A few dressed operators in place of all of T1 and T2: 7 electrons in 7 orbitals of the radical [SiH2]Cl

The radical ClH₂Si (SMILES [SiH2]Cl). Bond lengths in Å: Si–Cl 2.02; Si–H3, Si–H4 1.45. We keep 7 electrons in 7 localized ROHF/6-31G* orbitals of the doublet, and freeze the other 26. Filled in the mean field: 1 = σ(Si–Cl), 2 = σ(Si–H3), 3 = σ(Si–H4). Half filled: 4 = sp(Si). Empty: 5 = σ*(Si–Cl), 6 = σ*(Si–H3), 7 = σ*(Si–H4).

H = Σ h_pq E_pq + ½ Σ (pq|rs)(E_pq E_rs − δ_qr E_ps), where E_pq = a_p†a_q + b_p†b_q, and a and b annihilate up and down electrons. Our bounds are for this finite model, defined by these rounded integrals, with h_pq = h_qp, (pq|rs) = (qp|rs) = (rs|pq) and all others zero. Repulsion integrals under 15 were replaced by their mean field. All energies are in millihartree.
h11 = −2780, h22 = −2550, h33 = −2550, h44 = −2120, h55 = −1986, h66 = −1914, h77 = −1914, h12 = −69, h13 = −69, h14 = 4, h15 = −138, h16 = −49, h17 = −49, h23 = −78, h25 = −35, h26 = −127, h27 = −77, h35 = −35, h36 = −77, h37 = −127, h45 = 6, h46 = −23, h47 = −23, h56 = −43, h57 = −43, h67 = −58
(11|11) = 629, (11|22) = 262, (11|33) = 262, (11|44) = 292, (11|55) = 411, (11|66) = 291, (11|77) = 291, (22|22) = 587, (22|33) = 270, (22|44) = 310, (22|55) = 304, (22|66) = 495, (22|77) = 296, (33|33) = 587, (33|44) = 310, (33|55) = 304, (33|66) = 296, (33|77) = 495, (44|44) = 415, (44|55) = 315, (44|66) = 315, (44|77) = 315, (55|55) = 361, (55|66) = 311, (55|77) = 311, (66|66) = 466, (66|77) = 309, (77|77) = 466
(15|15) = 71, (24|24) = 26, (25|25) = 21, (26|26) = 111, (27|27) = 19, (34|34) = 26, (35|35) = 21, (36|36) = 19, (37|37) = 111, (45|45) = 27, (46|46) = 27, (47|47) = 27, (56|56) = 23, (57|57) = 23, (67|67) = 21
(11|14) = −26, (11|15) = −60, (11|16) = −15, (11|17) = −15, (11|25) = 33, (11|26) = 40, (11|35) = 33, (11|37) = 40, (11|45) = 42, (11|56) = 35, (11|57) = 35, (11|67) = −15, (22|15) = 40, (22|16) = 32, (22|24) = −34, (22|26) = −70, (22|35) = −15, (22|36) = 39, (22|37) = 41, (22|45) = −18, (22|46) = 50, (22|47) = −24, (22|57) = −23, (22|67) = 19, (33|15) = 40, (33|17) = 32, (33|25) = −15, (33|26) = 41, (33|27) = 39, (33|34) = −34, (33|37) = −70, (33|45) = −18, (33|46) = −24, (33|47) = 50, (33|56) = −23, (33|67) = 19, (44|14) = 22, (44|15) = 37, (44|24) = 34, (44|26) = 35, (44|34) = 34, (44|37) = 35, (44|67) = −17, (55|26) = 39, (55|37) = 39, (66|15) = 37, (66|16) = 24, (66|24) = −26, (66|26) = −61, (66|36) = 25, (66|37) = 40, (66|46) = 31, (77|15) = 37, (77|17) = 24, (77|26) = 40, (77|27) = 25, (77|34) = −26, (77|37) = −61, (77|47) = 31
(14|15) = 19, (24|26) = 28, (25|56) = 17, (26|46) = −23, (34|37) = 28, (35|57) = 17, (37|47) = −23

Can we bound the energy E of the lowest doublet to within 0.3 with a few well-chosen sums of cubic operators? The variational 2-RDM (two-electron reduced density matrix) lower bound, or bootstrap, is a semidefinite program. Its unknowns are the one- and two-body moments (expectation values), and it minimizes ⟨H⟩ under conditions that the true state meets. The moments that it finds, the minimizer, need not be those of any state. They can be taken real, and averaged over spin rotations. For an open shell, averaging over rotations makes the program smaller but the bound weaker. We start with the sum rules ⟨N⟩ = 7, ⟨E_pq N⟩ = 7⟨E_pq⟩ and ⟨S²⟩ = ¾, and with ⟨O†O⟩ ≥ 0 for every O that removes two electrons (the P condition), adds two (Q) or moves one (G). The three-index conditions T1 and T2 are large, so we impose them only on a few chosen operators, such as eigenvectors of their matrices at the current minimizer. Each can give a separate inequality, or a row of a small matrix, which covers their combinations too. At each step we try further conditions, shortlist them by their results, and from that list keep the cheapest that meets the target, or else the cheapest that gains at least three quarters as much as the best.

For orbital 1, say, α1 = a1†a1, β1 = b1†b1, α1′ = 1 − α1, n1 = E11, m1 = 2 − n1, q1 = n1 − 1, S1 is its spin, and z1, s1 and d1 project on zero, single and double occupation. A configuration lists the number of electrons in each orbital. The upper bound comes from a trial state, here the lowest doublet eigenvector, at −11155.055. Its main configurations, with their weights rounded down, are 2221000 97.9%, 2021020 0.70%, 2201002 0.70%, 0221200 0.21%, 2022010 0.08%, 2202001 0.08%. Numbers are computed in floating point unless they are called proved. Proved bounds are rounded outwards. Unproved energies and gains can be off by 1 in their last digit, as we round them so that they add up. Working uses the printed numbers, an expectation value given without working uses the unrounded moments, and a 0 may be a small number rounded.

Step 1. P, Q and G give −11159.272, which leaves a gap of 4.217. We show a few of the moments, rounded, in units of 10⁻⁴. We mostly pick ones that differ a lot from the trial state's, or that a test below depends on.
moment | meaning | trial state | minimizer
d6 | σ*(Si–H3) doubly occupied | 78 | 101
m2n7 | holes in σ(Si–H3) times electrons in σ*(Si–H4) | 9 | 175
m3n6 | holes in σ(Si–H4) times electrons in σ*(Si–H3) | 9 | 175
n6n7 | electrons in σ*(Si–H3) times electrons in σ*(Si–H4) | 4 | 197
E62² | a pair from σ(Si–H3) to σ*(Si–H3) | −1680 | −1823
E73² | a pair from σ(Si–H4) to σ*(Si–H4) | −1680 | −1823
E64m3 | an electron from sp(Si) to σ*(Si–H3), times holes in σ(Si–H4) | −2 | −101
Against the trial state, the minimizer changes the terms of H that move no electrons by +7.99. Among the others, it saves most on moving a pair from σ(Si–H3) to σ*(Si–H3) (−1.59), then a pair from σ(Si–H4) to σ*(Si–H4) (−1.59), then a pair from σ(Si–Cl) to σ*(Si–Cl) (−1.56).

Erdahl's T1 condition is ⟨O†O + OO†⟩ ≥ 0 for any sum O of products of three annihilators. The three-body terms cancel. T2 is like T1, but for products of a creator followed by two annihilators.
We count one eigenvector for each spin multiplet, and mark the quartets with a star. T1's lowest eigenvalues are −50, −42, −41, −37, −34, −32, −31, −28, −28, −26, −24, −22, −22*. T2's lowest eigenvalues are −96, −93, −88, −85, −65, −60, −55, −54, −50, −50, −49, −48, −47. The lowest eigenvector of T2 begins 0.30 a6†b6a6 − 0.30 a7†b7a7 − 0.23 a2†b6a2 + 0.23 a3†b7a3 − 0.22 b2†b6b2 + 0.22 b3†b7b3. These terms carry 38% of its weight, and on their own give ⟨O†O + OO†⟩ = 4022, so the small terms are what makes it negative.

To find the numbered tests, we scan thousands of simple three-index inequalities at the minimizer, and pick a few that it breaks, favouring short ones with a large estimated gain.

(1) This tests the amplitude for moving an electron from sp(Si) to σ*(Si–H3) with the T2 operators u = b6†a3a6 and v = b4†a3a6, writing (u,v) for ⟨u†v + vu†⟩.
(u,u) = ⟨α3α6β6′ + α3′α6′β6⟩ = ⟨½ n6 − d6 + ⅔ S3·S6⟩ = ½(209) − 101 + ⅔(0) = 3.5
(v,v) = ⟨α3β4′α6 + α3′β4α6′⟩ = ⟨¼ m3 + ¼ n6 + ¼ m3q4 − ¼ m3n6 − ¼ q4n6 + ⅓ S3·S4 + ⅓ S3·S6 + ⅓ S4·S6⟩ = ¼(219) + ¼(209) + ¼(6) − ¼(175) − ¼(−22) + ⅓(1) + ⅓(0) + ⅓(11) ≈ 74
(u,v) = ⟨b6†b4α3′ − b6†b4α6⟩ = ⟨−½ E64n6 + ⅓ E64m3 − ⅙ E63E34⟩ = −½(23) + ⅓(−101) − ⅙(−45) ≈ −38
For O = 3u + v, (O,O) = 9(3.5) + 74 + 6(−38) = −122.5, which is impossible. The trial state gives 54.

T2′ extends T2 by letting each of its two squares add its own single annihilators, on any of the same orbitals, to O. Three sets in braces give the orbitals for each of O's three factors. Eigenvectors halfway to the trial state are taken at the mean of its moments and the minimizer's.
A condition's cost is its number of Lagrange multipliers: one for an equation or inequality, and r(r + 1)/2 for each spin block with r rows, which makes 3724 for P, Q and G. Its gain is the rise in the bound when we add it and solve again.
To search for good orbitals for a type of condition, we estimate the gains of many choices, solve with up to three of the most promising, and list the best. Other candidates may just take the orbitals of a numbered test. In all we solve with 13 conditions, and list 11.
condition | cost | gain
(1) with any coefficients | 3 | 0.156
11 lowest T1 eigenvectors as separate inequalities | 11 | 0.846
11 lowest T2 eigenvectors as separate inequalities | 11 | 1.350
22 lowest T1 eigenvectors as separate inequalities | 22 | 1.013
11 lowest T1 eigenvectors as one matrix | 66 | 0.977
11 lowest T1 eigenvectors halfway to the trial state as one matrix | 66 | 1.460
11 lowest T2 eigenvectors as one matrix | 66 | 1.567
11 lowest T2 eigenvectors halfway to the trial state as one matrix | 66 | 1.975
T1 on {7}{2,3,7}{2,3,4,6} | 151 | 0.422
T2′ on the commutators [H, a_p] | 231 | 0.000
22 lowest T2 eigenvectors as one matrix | 253 | 1.754
We keep the 11 lowest T2 eigenvectors halfway to the trial state as one matrix, and the gap falls to 2.242.

Step 2.
moment | meaning | trial state | minimizer
s4 | sp(Si) singly occupied | 9969 | 9932
m1n5 | holes in σ(Si–Cl) times electrons in σ*(Si–Cl) | 94 | 126
m2m3 | holes in σ(Si–H3) times holes in σ(Si–H4) | 5 | 59
S4·S5 | spin correlation of sp(Si) and σ*(Si–Cl) | 0 | 13
E51² | a pair from σ(Si–Cl) to σ*(Si–Cl) | −932 | −1043

T1's lowest eigenvalues are −26, −25, −23, −20, −15, −14, −14, −12, −12, −11, −10*, −9.8, −9.6. T2's lowest eigenvalues are −41, −35, −33, −29, −28, −26, −26, −24, −24, −23, −23, −23, −22. The lowest eigenvector of T2 begins 0.43 a2†b4a4 + 0.43 a3†b4a4 − 0.28 a2†a4b3 − 0.28 a3†a4b2 + 0.17 a2†b4a3 + 0.17 a3†b4a2. These terms carry 58% of its weight, and on their own give ⟨O†O + OO†⟩ = −6.

(2) This tests the spins and occupations of σ(Si–Cl), sp(Si) and σ*(Si–Cl) with the T1 operators u = a1a4b5 and v = a1b4a5.
(u,u) = ⟨α1α4β5 + α1′α4′β5′⟩ = ⟨¼ m1 + ¼ n5 − ¼ m1q4 − ¼ m1n5 + ¼ q4n5 + ⅓ S1·S4 − ⅓ S1·S5 − ⅓ S4·S5⟩ = ¼(66) + ¼(77) − ¼(12) − ¼(126) + ¼(−4) + ⅓(1) − ⅓(−1) − ⅓(13) ≈ −3.4, which is already impossible
(v,v) = ⟨α1β4α5 + α1′β4′α5′⟩ = ⟨¼ m1 + ¼ n5 − ¼ m1q4 − ¼ m1n5 + ¼ q4n5 − ⅓ S1·S4 + ⅓ S1·S5 − ⅓ S4·S5⟩ = ¼(66) + ¼(77) − ¼(12) − ¼(126) + ¼(−4) − ⅓(1) + ⅓(−1) − ⅓(13) = −4.75, which is already impossible
(u,v) = ⟨−a4†b5†b4a5⟩ = ⟨⅔ S4·S5⟩ = ⅔(13) ≈ 8.7
For O = u − v, (O,O) = −3.4 + (−4.75) − 2(8.7) = −25.55, which is impossible. The trial state gives 4.7.

We solve with 12 conditions, and list 10.
condition | cost | gain
(2) with any coefficients | 3 | 0.049
11 lowest T1 eigenvectors as separate inequalities | 11 | 0.303
11 lowest T2 eigenvectors as separate inequalities | 11 | 0.365
22 lowest T1 eigenvectors as separate inequalities | 22 | 0.352
11 lowest T1 eigenvectors as one matrix | 56 | 0.438
11 lowest T1 eigenvectors halfway to the trial state as one matrix | 56 | 0.597
11 lowest T2 eigenvectors as one matrix | 66 | 0.430
11 lowest T2 eigenvectors halfway to the trial state as one matrix | 66 | 0.602
11 lowest T2 eigenvectors in one matrix with those kept | 253 | 0.572
T2 on {2,3}†{2,3}{4,6,7} | 378 | 0.167
We keep the 11 lowest T1 eigenvectors halfway to the trial state as one matrix, and the gap falls to 1.645.

Step 3.
moment | meaning | trial state | minimizer
d5 | σ*(Si–Cl) doubly occupied | 26 | 34
s4 | sp(Si) singly occupied | 9969 | 9947
m2m3 | holes in σ(Si–H3) times holes in σ(Si–H4) | 5 | 38
S4·S5 | spin correlation of sp(Si) and σ*(Si–Cl) | 0 | 5
E73² | a pair from σ(Si–H4) to σ*(Si–H4) | −1680 | −1732

T1's lowest eigenvalues are −14, −12, −11, −9.9, −9.5, −8.3, −7.0, −6.5, −5.9*, −5.8, −5.5, −5.3, −4.8. T2's lowest eigenvalues are −19, −19, −18, −17, −16, −15, −15, −15, −14, −14, −13, −13, −12*.

(3) This tests the spins and occupations of sp(Si) and σ*(Si–Cl) with the T2 operators u = E54a5 and v = n5a4.
(u,u) = ⟨n5 − d5 − 2 S4·S5⟩ = 71 − 34 − 2(5) = 27
(v,v) = ⟨n5 + 2 d5⟩ = 71 + 2(34) = 139
(u,v) = ⟨−½ n5 − d5⟩ = −½(71) − 34 = −69.5
For O = 2u + v, (O,O) = 4(27) + 139 + 4(−69.5) = −31, which is impossible. The trial state gives 10.9.

We solve with 13 conditions, and list 11.
condition | cost | gain
(3) with any coefficients | 3 | 0.008
11 lowest T1 eigenvectors as separate inequalities | 11 | 0.106
11 lowest T2 eigenvectors as separate inequalities | 11 | 0.192
11 lowest T1 eigenvectors as one matrix | 56 | 0.152
11 lowest T2 eigenvectors as one matrix | 66 | 0.269
11 lowest T2 eigenvectors halfway to the trial state as one matrix | 66 | 0.444
22 lowest T1 eigenvectors as one matrix | 181 | 0.293
11 lowest T1 eigenvectors in one matrix with those kept | 213 | 0.206
T2′ on the commutators [H, a_p] | 231 | 0.000
11 lowest T2 eigenvectors in one matrix with those kept | 253 | 0.392
T1 on {2,3}{6,7}{2,3,4,7} | 289 | 0.057
We keep the 11 lowest T2 eigenvectors halfway to the trial state as one matrix, and the gap falls to 1.201.

Step 4.
moment | meaning | trial state | minimizer
z1 | σ(Si–Cl) empty | 24 | 27
m1m2 | holes in σ(Si–Cl) times holes in σ(Si–H3) | 1 | 24
n6n7 | electrons in σ*(Si–H3) times electrons in σ*(Si–H4) | 4 | 39
E73² | a pair from σ(Si–H4) to σ*(Si–H4) | −1680 | −1724
E41E13 | electrons from σ(Si–Cl) to sp(Si) and from σ(Si–H4) to σ(Si–Cl) | 0 | −11
Against the trial state, the minimizer changes the terms of H that move no electrons by +2.22. Among the others, it saves most on moving a pair from σ(Si–H4) to σ*(Si–H4) (−0.50), then a pair from σ(Si–H3) to σ*(Si–H3) (−0.50), then a pair from σ(Si–Cl) to σ*(Si–Cl) (−0.28).

T1's lowest eigenvalues are −11, −10, −8.6, −7.0, −6.6, −6.2, −5.6, −5.3, −5.1, −5.0, −4.3, −4.1, −3.9*. T2's lowest eigenvalues are −17, −16, −15, −12, −12, −12, −12, −11, −11, −11, −10, −10, −10. The lowest eigenvector of T2 begins 0.37 a2†a4b2 + 0.37 a3†a4b3 − 0.20 a2†a4b3 − 0.20 a3†a4b2 − 0.20 a1†b4a4. These terms carry 39% of its weight, and on their own give ⟨O†O + OO†⟩ = 4.

(4) This tests the amplitude for moving an electron from σ(Si–H3) to sp(Si) with the T2 operators u = b1†a1b4, v = b1†a1b2 and w = b1†a1b3.
(u,u) = ⟨α1β1′β4 + α1′β1β4′⟩ = ⟨½ m1 − z1 − ⅔ S1·S4⟩ = ½(57) − 27 − ⅔(4) ≈ −1.2, which is already impossible
(v,v) = ⟨α1β1′β2 + α1′β1β2′⟩ = ⟨½ m1 − z1 − ⅔ S1·S2⟩ = ½(57) − 27 − ⅔(0) = 1.5
(w,w) = ⟨α1β1′β3 + α1′β1β3′⟩ = ⟨½ m1 − z1 − ⅔ S1·S3⟩ = ½(57) − 27 − ⅔(0) = 1.5
(u,v) = ⟨−b4†b2α1′ + b4†b2β1′⟩ = ⟨−⅙ E42m1 + ⅓ E41E12⟩ = −⅙(−11) + ⅓(−11) ≈ −1.8
(u,w) = ⟨−b4†b3α1′ + b4†b3β1′⟩ = ⟨−⅙ E43m1 + ⅓ E41E13⟩ = −⅙(−11) + ⅓(−11) ≈ −1.8
(v,w) = ⟨−b3†b2α1′ + b3†b2β1′⟩ = ⟨−⅙ E32m1 + ⅓ E31E12⟩ = −⅙(4) + ⅓(1) ≈ −0.3
For O = 2u + v + w, (O,O) = 4(−1.2) + 1.5 + 1.5 + 4(−1.8) + 4(−1.8) + 2(−0.3) = −16.8, which is impossible. The trial state gives 6.3. Mixing in 16.8/23.1 ≈ 73% of the trial state would repair it, so alone it can close at most that much of the gap.

We solve with 11 conditions, and list 10.
condition | cost | gain
(4) alone | 1 | 0.005
11 lowest T1 eigenvectors as separate inequalities | 11 | 0.090
11 lowest T2 eigenvectors as separate inequalities | 11 | 0.084
11 lowest T1 eigenvectors as one matrix | 66 | 0.111
11 lowest T1 eigenvectors halfway to the trial state as one matrix | 66 | 0.154
11 lowest T2 eigenvectors as one matrix | 66 | 0.116
T2 on {4,6}†{2,3}{5,6} | 172 | 0.007
11 lowest T1 eigenvectors in one matrix with those kept | 232 | 0.157
22 lowest T2 eigenvectors as one matrix | 232 | 0.171
11 lowest T2 eigenvectors in one matrix with those kept | 561 | 0.278
We keep the 11 lowest T2 eigenvectors in one matrix with those kept, and the gap falls to 0.923.

Step 5.
moment | meaning | trial state | minimizer
d5 | σ*(Si–Cl) doubly occupied | 26 | 29
m1m3 | holes in σ(Si–Cl) times holes in σ(Si–H4) | 1 | 14
n6n7 | electrons in σ*(Si–H3) times electrons in σ*(Si–H4) | 4 | 17
S4·S5 | spin correlation of sp(Si) and σ*(Si–Cl) | 0 | 3
E73² | a pair from σ(Si–H4) to σ*(Si–H4) | −1680 | −1713

T1's lowest eigenvalues are −4.7, −4.2, −4.1, −3.7, −3.3, −3.2, −3.0, −2.8, −2.6, −2.4, −2.3, −2.1*, −2.0. T2's lowest eigenvalues are −8.3, −6.8, −6.6, −6.6, −6.4, −6.2, −6.1, −6.0, −5.7, −5.5, −5.3, −5.3, −4.8. The lowest eigenvector of T2 begins 0.60 a5†b5a4 − 0.30 a5†a5b4 + 0.29 b5†b5b4 − 0.22 a5†a7b5 − 0.21 a5†a6b5. These terms carry 63% of its weight, and on their own give ⟨O†O + OO†⟩ = −2.

(5) This tests the amplitude for moving an electron from sp(Si) to σ*(Si–H3) with the T2′ operators u = b5†b4a5, v = b5†a5b6 and w = β1′a5.
(u,u) = ⟨β4α5β5′ + β4′α5′β5⟩ = ⟨½ n5 − d5 − ⅔ S4·S5⟩ = ½(62) − 29 − ⅔(3) = 0
(v,v) = ⟨α5β5′β6 + α5′β5β6′⟩ = ⟨½ n5 − d5 − ⅔ S5·S6⟩ = ½(62) − 29 − ⅔(−1) ≈ 2.7
(w,w) = ⟨β1′α5 + β1′α5′⟩ = ⟨½ m1⟩ = ½(55) = 27.5
(u,v) = ⟨−b6†b4α5 + b6†b4β5⟩ = ⟨−⅙ E64n5 − ⅓ E54E65⟩ = −⅙(0) − ⅓(−4) ≈ 1.3
(u,w) = ⟨b5†b4β1′⟩ = ⟨⅙ E54m1 + ⅙ E51E14⟩ = ⅙(14) + ⅙(8) ≈ 3.7
(v,w) = ⟨−b6†b5β1′⟩ = ⟨−⅙ E65m1 − ⅙ E61E15⟩ = −⅙(6) − ⅙(4) ≈ −1.7
For O = 6u − 3v − w, (O,O) = 36(0) + 9(2.7) + 27.5 − 36(1.3) − 12(3.7) + 6(−1.7) ≈ −50, which is impossible. The trial state gives 65. So alone it can close at most 50/115 ≈ 43% of the gap.

We solve with 12 conditions, and list 10.
condition | cost | gain
(5) alone | 1 | 0.002
11 lowest T1 eigenvectors as separate inequalities | 11 | 0.088
11 lowest T2 eigenvectors as separate inequalities | 11 | 0.083
22 lowest T1 eigenvectors as separate inequalities | 22 | 0.093
11 lowest T1 eigenvectors as one matrix | 66 | 0.107
11 lowest T2 eigenvectors as one matrix | 66 | 0.098
11 lowest T2 eigenvectors halfway to the trial state as one matrix | 66 | 0.142
T1 on {1}{4,6,7}{1,4,5,7} | 174 | 0.004
11 lowest T1 eigenvectors in one matrix with those kept | 232 | 0.150
11 lowest T2 eigenvectors in one matrix with those kept | 990 | 0.173
We keep the 11 lowest T2 eigenvectors halfway to the trial state as one matrix, and the gap falls to 0.781.

Step 6.
moment | meaning | trial state | minimizer
s4 | sp(Si) singly occupied | 9969 | 9957
n5n6 | electrons in σ*(Si–Cl) times electrons in σ*(Si–H3) | 1 | 15
n5n7 | electrons in σ*(Si–Cl) times electrons in σ*(Si–H4) | 1 | 16
E62² | a pair from σ(Si–H3) to σ*(Si–H3) | −1680 | −1703
E73² | a pair from σ(Si–H4) to σ*(Si–H4) | −1680 | −1703

T1's lowest eigenvalues are −3.8, −3.7, −3.5, −3.2, −2.9, −2.6, −2.6, −2.2, −2.2, −2.1*, −2.0*, −1.9, −1.8. T2's lowest eigenvalues are −7.8, −6.3, −6.1, −5.5, −5.4, −5.3, −5.2, −4.9, −4.6, −4.6, −4.3, −3.9, −3.8. The lowest eigenvector of T2 begins 0.27 a2†a3b2 + 0.27 a3†b3a2 + 0.25 a2†b2a1 − 0.24 a3†b3a1 − 0.23 a5†b5a2. These terms carry 32% of its weight, and on their own give ⟨O†O + OO†⟩ = 1.

We solve with 11 conditions, and list 9.
condition | cost | gain
11 lowest T1 eigenvectors as separate inequalities | 11 | 0.051
11 lowest T2 eigenvectors as separate inequalities | 11 | 0.045
11 lowest T1 eigenvectors as one matrix | 48 | 0.079
11 lowest T1 eigenvectors halfway to the trial state as one matrix | 48 | 0.112
11 lowest T2 eigenvectors as one matrix | 66 | 0.062
11 lowest T2 eigenvectors halfway to the trial state as one matrix | 66 | 0.089
11 lowest T1 eigenvectors in one matrix with those kept | 196 | 0.102
T2 on {1,2,3,4,5}†{5}{2,3} | 265 | 0.009
11 lowest T2 eigenvectors in one matrix with those kept | 1540 | 0.148
We keep the 11 lowest T1 eigenvectors halfway to the trial state as one matrix, and the gap falls to 0.669.

We stop here, at our limit of six steps.

These six additions cost 863, and fall short of the target. Leaving out each addition in turn would lose 0.000, 0.101, 0.000, 0.282, 0.181 and 0.112. For comparison, P, Q and G would leave 1.042 with all of T1 at a cost of 6958, or 0.069 with all of T2′ at a cost of 74781.

For the member of the multiplet with Sz = S, which S₊ annihilates, instead of the average over rotations, P, Q and G alone would cost 10675 and leave an energy gap of 2.051.

For the conditions that we kept, the Lagrange multipliers write H as a constant plus terms with nonnegative expectation values (a sum-of-squares certificate, too long to print). Rounding them and the trial state, checking in exact arithmetic and rounding the result outwards proves −11155.725 ≤ E ≤ −11155.055.
Evaluating the certificate in the trial state shows where the remaining gap is, rounded so as to add up: 0.041 in P, 0.035 in Q, 0.103 in G, 0.077 in step 2's addition, 0.319 in step 4's addition, 0.058 in step 5's addition and 0.036 in step 6's addition. The other conditions have under 0.001 each.